Three-index conditions on a few orbitals: HSiPH, (5e, 5o)

The model geometry is planar Cs, with these bond lengths in Å: Si–P 2.07; Si–H1 1.51; P–H2 1.43. Angles: H1–Si–P 118°, H2–P–Si 95°. Dihedral: H1–Si–P–H2 180°. H is the Coulomb Hamiltonian of 5 electrons in the 5 natural orbitals of a ²A′ CASSCF/cc-pVDZ solution, with 13 inner orbitals (10 a′, 3 a″) kept full. This finite model is defined by its integrals in double precision, and its lower bounds say nothing about the continuum.

Orbitals (Cs labels; main atomic weights; outer means beyond the valence shells):
1 (a′): σ(Si–P); P 3p 38%, Si 3p 17%, Si 3s 16%
2 (a′): on P; P 3p 45%, P 3s 36%
3 (a′): on Si; Si 3p 61%, Si 3s 20%
4 (a′): σ*(Si–P, P–H2); P 3p 40%, Si 3p 20%, non-valence 23%
5 (a″): partly outer

The determinant Φ with occupations |22100⟩ and unpaired spins up lies at −630.7593 hartree. E is H's lowest doublet eigenvalue, in millihartree (mEh) from there, and −E will be called the correlation energy. On which orbitals must T1 and T2′ be imposed to mend the DQG lower bound?

Energy bounds are rounded outwards (lower ones down, upper ones up). The gaps and percentages that follow come from the printed numbers, and are rounded up where marked ≤.

⟨H⟩ is linear in the one- and two-electron density matrices (the moments), so its minimum under conditions that every state obeys is a lower bound, here certified in interval arithmetic. The minimizing moments are called the optimum. With annihilators a, occupations n = a†a and their total N, ⟨B†B⟩ ≥ 0 for any linear combination B of monomials aa (D), a†a† (Q) or a†a (G). For aaa (T1) or a†aa (T2), the three-electron terms cancel in ⟨B†B + BB†⟩ ≥ 0. T2′ is ⟨B†B + CC†⟩ ≥ 0, where C is of type a†aa and B adds single annihilators to it. With S_z = S = 1/2, the sum rules are ⟨X(N↑ − 3)⟩ = ⟨X(N↓ − 2)⟩ = ⟨XS₊⟩ = 0 for X = 1 or a†a.

Full CI (40 ²A′ functions) gives a state Ψ with the leading weights |22100⟩ 0.977, |21110⟩ 0.0060, |20102⟩ 0.0057, |20120⟩ 0.0055, |02120⟩ 0.0016, |11210⟩ 0.0014 and occupations 1.995, 1.966, 1.001, 0.025, 0.013. Ψ proves E ≤ −21.2873 and is numerically exact, so a lower bound's gap to that is its own slack. DQG gives E ≥ −21.748 in 0.1 s, a gap of 0.4607 mEh, or 2.2% of the correlation energy.

Restricted to k orbitals, T1 and T2′ are matrices with one row for each operator, or C(2k,3) + 2k C(2k,2) + 2k rows. The DQG optimum, with (uncertified) occupations 1.993, 1.965, 1.002, 0.025, 0.015, violates them by over 10⁻⁵ on 2 of the 10 pairs, 10 of the 10 triples and 5 of the 5 quadruples of orbitals. An eigenvalue is the least value of a condition's mean square over B with coefficients of norm 1. Each line below adds the conditions on one of the most violated sets to DQG, or on all sets of a size at once, as separate matrices.
orbitals | rows | lowest eigenvalue | E ≥ | DQG gap closed
{4,5} | 32 | −0.00020 | −21.747 | 0.2%
{1,5} | 32 | −0.00007 | −21.748 | 0%
{1,2,4} | 116 | −0.00087 | −21.685 | 14%
{1,4,5} | 116 | −0.00058 | −21.740 | 1.7%
{2,4,5} | 116 | −0.00057 | −21.737 | 2.4%
{1,2,3,4} | 288 | −0.0014 | −21.3106 | 95%
{1,3,4,5} | 288 | −0.0014 | −21.636 | 24%
{1,2,4,5} | 288 | −0.0013 | −21.547 | 44%
{2,3,4,5} | 288 | −0.00089 | −21.558 | 41%
all pairs | 320 | – | −21.747 | 0.2%
all triples | 1160 | – | −21.635 | 25%
all quadruples | 1440 | – | −21.3068 | 96%

Now grow the best of those quadruples, 1 [σ(Si–P)], 2 [on P], 3 [on Si] and 4 [σ*(Si–P, P–H2)], by adding each time the orbital that exposes the lowest eigenvalue. The DQG optimum violates T1 on the set. Take B₁ = a₄↓a₄↑a₃↓ and B₂ = a₄↓a₂↓a₁↑ (braces are anticommutators).
rounded mean of | Ψ | DQG
{B₁†, B₁} = n₃↓n₄↑n₄↓ + (1−n₃↓)(1−n₄↑)(1−n₄↓) = 1 − n₃↓ − n₄↑ − n₄↓ + n₃↓n₄↑ + n₃↓n₄↓ + n₄↑n₄↓ | 0.9831 | 0.9829
{B₂†, B₂} = n₁↑n₂↓n₄↓ + (1−n₁↑)(1−n₂↓)(1−n₄↓) | 0.0007 | 0.0001
{B₁†, B₂} = [n₄↓ + (1−n₄↓)]a†₃↓a†₄↑a₂↓a₁↑ = a†₃↓a†₄↑a₂↓a₁↑ | −0.0227 | −0.0226
In the last column the cross term's size exceeds the Cauchy–Schwarz limit √(0.9829×0.0001) = 0.0099. For B = B₁ + 28B₂, ⟨B†B + BB†⟩ = 0.9829 + 784×0.0001 − 56×0.0226 = −0.2043, against 0.2607 in Ψ.
The DQG optimum violates T2′ on the set. Take B₁ = a†₃↑a₃↓a₂↓, B₂ = a†₄↑a₃↓a₂↓ and B₃ = a†₂↑a₃↓a₂↓.
rounded mean of | Ψ | DQG
{B₁†, B₁} = n₂↓(1−n₃↑)n₃↓ + (1−n₂↓)n₃↑(1−n₃↓) = n₃↑ − n₂↓n₃↑ + n₂↓n₃↓ − n₃↑n₃↓ | 0.01245 | 0.01201
{B₂†, B₂} = n₂↓n₃↓(1−n₄↑) + (1−n₂↓)(1−n₃↓)n₄↑ | 0.00616 | 0.00620
{B₃†, B₃} = (1−n₂↑)n₂↓n₃↓ + n₂↑(1−n₂↓)(1−n₃↓) | 0.00234 | 0.00222
{B₁†, B₂} = −[n₂↓n₃↓ − (1−n₂↓)(1−n₃↓)]a†₄↑a₃↑ = (1 − n₂↓ − n₃↓)a†₄↑a₃↑ | −0.00070 | −0.00071
{B₁†, B₃} = −[n₂↓n₃↓ − (1−n₂↓)(1−n₃↓)]a†₂↑a₃↑ = (1 − n₂↓ − n₃↓)a†₂↑a₃↑ | −0.00382 | −0.00401
{B₂†, B₃} = −[n₂↓n₃↓ − (1−n₂↓)(1−n₃↓)]a†₂↑a₄↑ = (1 − n₂↓ − n₃↓)a†₂↑a₄↑ | −0.00238 | −0.00270
For B = B₁ + B₂ + 3B₃, the last column gives ⟨B†B + BB†⟩ = 0.01201 + 0.00620 + 9×0.00222 − 2×0.00071 − 6×0.00401 − 6×0.00270 = −0.00349, against 0.00107 in Ψ. With 288 rows on {1,2,3,4} (0.5 s), E ≥ −21.3106: 95% of the DQG gap is closed.

Orbital 5 [partly outer] comes last. The previous optimum violates T1 on the enlarged set. Take B₁ = a₅↑a₄↓a₃↓ and B₂ = a₅↑a₂↓a₁↓.
rounded mean of | Ψ | optimum
{B₁†, B₁} = n₃↓n₄↓n₅↑ + (1−n₃↓)(1−n₄↓)(1−n₅↑) = 1 − n₃↓ − n₄↓ − n₅↑ + n₃↓n₄↓ + n₃↓n₅↑ + n₄↓n₅↑ | 0.977580 | 0.977544
{B₂†, B₂} = n₁↓n₂↓n₅↑ + (1−n₁↓)(1−n₂↓)(1−n₅↑) | 0.000855 | 0.000849
{B₁†, B₂} = [n₅↑ + (1−n₅↑)]a†₃↓a†₄↓a₂↓a₁↓ = a†₃↓a†₄↓a₂↓a₁↓ | −0.028856 | −0.028881
In the last column the cross term's size exceeds the Cauchy–Schwarz limit √(0.977544×0.000849) = 0.028809. For B = B₁ + 33B₂, ⟨B†B + BB†⟩ = 0.977544 + 1089×0.000849 − 66×0.028881 = −0.004041, against 0.004179 in Ψ.
The previous optimum violates T2′ on the enlarged set. Take B₁ = n₅↓a₄↑, B₂ = n₅↑a₄↑ and B₃ = a†₅↓a₅↑a₂↓.
rounded mean of | Ψ | optimum
{B₁†, B₁} = n₄↑n₅↓ + (1−n₄↑)n₅↓ = n₅↓ | 0.006625 | 0.006664
{B₂†, B₂} = n₄↑n₅↑ + (1−n₄↑)n₅↑ | 0.006625 | 0.006663
{B₃†, B₃} = n₂↓n₅↑(1−n₅↓) + (1−n₂↓)(1−n₅↑)n₅↓ | 0.000000 | −0.000003
{B₁†, B₂} = n₄↑n₅↑n₅↓ + (1−n₄↑)n₅↑n₅↓ = n₅↑n₅↓ | 0.006625 | 0.006662
{B₁†, B₃} = a†₄↑a†₅↓a₅↓a†₅↓a₅↑a₂↓ = a†₄↑a†₅↓a₅↑a₂↓ | 0.000000 | −0.000012
{B₂†, B₃} = a†₅↓a₅↑a₂↓a†₄↑a†₅↑a₅↑ = −a†₄↑a†₅↓a₅↑a₂↓ | 0.000000 | 0.000012
The last column's −0.000003 for B₃ is already impossible, and the cross terms make it worse. For B = B₁ − B₂ + B₃, ⟨B†B + BB†⟩ = 0.006664 + 0.006663 − 0.000003 − 2×0.006662 − 2×0.000012 − 2×0.000012 = −0.000048, against 0.000000 in Ψ. With 580 rows on {1,2,3,4,5} (0.9 s), E ≥ −21.2874: 99.98% of the DQG gap is closed, and 0.0001 mEh (≤ 0.00047% of the correlation energy) is left.

Leaving one orbital out loses part of the full gain, from DQG to T1 and T2′ on all orbitals:
orbital | occupation in Ψ | E ≥ | share of the full gain lost
1 [σ(Si–P)] | 1.995 | −21.558 | 59%
2 [on P] | 1.966 | −21.636 | 76%
3 [on Si] | 1.001 | −21.547 | 56%
4 [σ*(Si–P, P–H2)] | 0.025 | −21.646 | 78%
5 [partly outer] | 0.013 | −21.3106 | 5.0%

So 4 of the 5 orbitals, with 50% of the rows, bring 95% of what all 5 gain.